Kerr modes with pair creation on an infinite chain with second-neighbour bonds

The a are boson annihilation operators, with no limit on the numbers n = a†a. H is the sum of h over all shifts of the site numbers. Enclose the ground-state energy per site, e₀, for
  (a) h = a₁†²a₁² − (a₁a₂ + a₁a₃ + 2a₁² + h.c.)
  (b) h = 4a₁†a₁ + a₁†²a₁² − (4a₁a₂ + a₁a₃ + 4a₁² + h.c.)
  (c) h = −8a₁†a₁ + a₁†²a₁² − (4a₁a₂ + 6a₁a₃ + 4a₁² + h.c.)
  (d) h = 4a₁†a₁ + 3a₁†²a₁² − (3a₁a₂ + 6a₁a₃ + 12a₁² + h.c.)

(a) With |A|² = A†A, put each term that changes the n's into a square:
  |a₁ − a₂†|² = 1 + a₁†a₁ + a₂†a₂ − (a₁a₂ + h.c.)
  |a₁ − a₃†|² = 1 + a₁†a₁ + a₃†a₃ − (a₁a₃ + h.c.)
  (1/2)|−4 + a₁²|² = 8 + (1/2)a₁†²a₁² − (2a₁² + h.c.)
Since a†²a² = n(n − 1), what is left, up to shifts, is −10 and a function of each whole number n:
  (1/2)n₁(n₁ − 1) − 4n₁ ≥ −10, at n₁ = 4
The squares are nonnegative, so adding all this gives e₀ ≥ −20.

For an upper bound, take coherent states with α = (2) in every cell, which replace each a and a† by its α. Then ⟨h⟩ = 16 − 2·4 − 2·4 − 4·4 = −16.

Hence −20 ≤ e₀ ≤ −16, a gap of 25% of the trial energy's depth below the vacuum (at 0).

(b) Take
  4|a₁ − a₂†|² = 4 + 4a₁†a₁ + 4a₂†a₂ − (4a₁a₂ + h.c.)
  |a₁ − a₃†|² = 1 + a₁†a₁ + a₃†a₃ − (a₁a₃ + h.c.)
  (4/7)|−7 + a₁²|² = 28 + (4/7)a₁†²a₁² − (4a₁² + h.c.)
What is left, up to shifts, is −33 and
  (3/7)n₁(n₁ − 1) − 6n₁ ≥ −24, at n₁ = 7
So e₀ ≥ −57.

For an upper bound, take coherent states with α = (2.5) in every cell. Then ⟨h⟩ = 4·6.25 + 39.0625 − 8·6.25 − 2·6.25 − 8·6.25 = −48.4375.

Hence −57 ≤ e₀ ≤ −48.4375, a gap of 18% of the trial energy's depth below the vacuum (at 0).

(c) Take
  4|a₁ − a₂†|² = 4 + 4a₁†a₁ + 4a₂†a₂ − (4a₁a₂ + h.c.)
  6|a₁ − a₃†|² = 6 + 6a₁†a₁ + 6a₃†a₃ − (6a₁a₃ + h.c.)
  (1/3)|−12 + a₁²|² = 48 + (1/3)a₁†²a₁² − (4a₁² + h.c.)
What is left, up to shifts, is −58 and
  (2/3)n₁(n₁ − 1) − 28n₁ ≥ −308, at n₁ = 21
So e₀ ≥ −366.

For an upper bound, take coherent states with α = (4) in every cell. Then ⟨h⟩ = −8·16 + 256 − 8·16 − 12·16 − 8·16 = −320.

Hence −366 ≤ e₀ ≤ −320, a gap of 14% of the trial energy's depth below the vacuum (at 0).

(d) Take
  3|a₁ − a₂†|² = 3 + 3a₁†a₁ + 3a₂†a₂ − (3a₁a₂ + h.c.)
  6|a₁ − a₃†|² = 6 + 6a₁†a₁ + 6a₃†a₃ − (6a₁a₃ + h.c.)
  2|−6 + a₁²|² = 72 + 2a₁†²a₁² − (12a₁² + h.c.)
What is left, up to shifts, is −81 and
  n₁(n₁ − 1) − 14n₁ ≥ −56, at n₁ = 7
So e₀ ≥ −137.

For an upper bound, take coherent states with α = (2.5) in every cell. Then ⟨h⟩ = 4·6.25 + 3·39.0625 − 6·6.25 − 12·6.25 − 24·6.25 = −120.3125.

Hence −137 ≤ e₀ ≤ −120.3125, a gap of 14% of the trial energy's depth below the vacuum (at 0).